Lowest level of an octomino with hard, free and attractive walls

A · · ·
B C D ·
E F G H

In the union of these 8 unit squares, a particle has the energy ∫|∇ψ|² + ∮αψ², so that ∂ψ/∂n + αψ = 0 on the boundary. Here α = −2 along the right of A; α = 0 (free, or Neumann) along the right of H; and α = ∞ (hard, ψ = 0) on every other wall. Bound the lowest eigenvalue λ, in the continuum, and decide its sign. How does λ respond to a change of one wall?

Bounds are rounded outwards (lower ones down, upper ones up). Gaps come from the printed numbers.

Along a straight run of squares, the energy per unit probability is at least the lowest level of an interval with the same length and end coefficients.

direction | runs | length | α at the ends | level ≥
along x | A | 1 | −2, ∞ | −3.668
along x | BCD | 3 | ∞, ∞ | 1.096
along x | EFGH | 4 | 0, ∞ | 0.154
along y | ABE | 3 | ∞, ∞ | 1.096
along y | CF, DG | 2 | ∞, ∞ | 2.467
along y | H | 1 | ∞, ∞ | 9.869

No square's two runs are cheaper than A's, so slicing gives λ ≥ −2.572.

From above, try a piecewise bilinear ψ with these corner values:

0 0 · · ·
0 0 0 0 ·
0 8 8 0 0
0 0 0 0 0

Summed over A to H, ∫|∇ψ|² = (0 + 256 + 384 + 256 + 256 + 384 + 256 + 0)/6 = 896/3 and ∫ψ² = (0 + 256 + 768 + 256 + 256 + 768 + 256 + 0)/36 = 640/9. The integral of ψ² is 0 where α = −2. So λ ≤ 21/5 ≤ 4.200.

Hersch's method gives each shared edge its own number p, and adds p∫ψ² over that edge to the energy on one side and −p∫ψ² on the other, which changes nothing in total. Each square then separates into intervals with these Robin coefficients at their ends (α at walls), and λ is at least the lowest square's level. The table gives each interval's two coefficients and its ground state, with rounded constants and coordinates measured within the square, and adds up the exact levels, each rounded down.

square | x ends: ground state | y ends: ground state | level ≥
A | (∞, −2): sinh(1.92x) | (1.8, ∞): sin(2.25(1−y)) | −3.668 + 5.046 = 1.378
B | (∞, 1.6): sin(2.20x) | (0.9, −1.8): cosh(1.83y + 0.54) | 4.838 − 3.356 = 1.482
C | (−1.6, 1): cosh(1.63(1−x) + 0.71) | (1, ∞): sin(2.03(1−y)) | −2.656 + 4.115 = 1.459
D | (−1, ∞): (1−x) | (−0.4, ∞): sin(1.26(1−y)) | 1.598
E | (∞, −0.6): sin(1.05x) | (∞, −0.9): sin(0.542y) | 1.108 + 0.294 = 1.402
F | (0.6, 1.4): cos(1.27x − 0.44) | (∞, −1): y | 1.621
G | (−1.4, 2.8): sinh(1.33(1−x) + 0.52) | (∞, 0.4): sin(1.79y) | −1.776 + 3.206 = 1.430
H | (−2.8, 0): cosh(2.82(1−x)) | (∞, ∞): sin(πy) | −7.953 + 9.869 = 1.916

Hence λ ≥ 1.378, set by A. Subdividing tightens this. Each row below uses the optimal p on its grid for the lower bound, and Rayleigh–Ritz with piecewise biquadratic functions for the upper one. The best trial state's kinetic energy is 7.13. Graded parts grow as 1:3:5:… from both ends.

parts per side | numbers p | functions | lower | upper | gap/kinetic energy | time
1 | 9 | 21 | 1.411 | 3.407 | 28% | 8 ms
2 equal | 50 | 107 | 1.714 | 3.261 | 22% | 10 ms
4 graded | 228 | 471 | 2.289 | 3.037 | 10% | 30 ms
8 graded | 968 | 1967 | 2.592 | 2.917 | 4.6% | 90 ms
16 graded | 3984 | 8031 | 2.731 | 2.866 | 1.9% | 0.4 s

The attraction is too weak to pull λ below zero, which the printed certificate is the first to prove.

With a single wall changed, the same two methods give these enclosures of λ, for seven of the eight walls.

wall | α | lower | upper
right of H | 0 → ∞ | 2.68 | 2.89
right of A | −2 → 0 | 3.370 | 3.384
top of H | ∞ → 0 | 2.67 | 2.87
bottom of EFGH | ∞ → 0 | 1.385 | 1.394
top of CD | ∞ → 0 | 1.168 | 1.174
left of ABE | ∞ → 0 | 1.10 | 1.25
top of A | ∞ → 0 | −1.926 | −1.860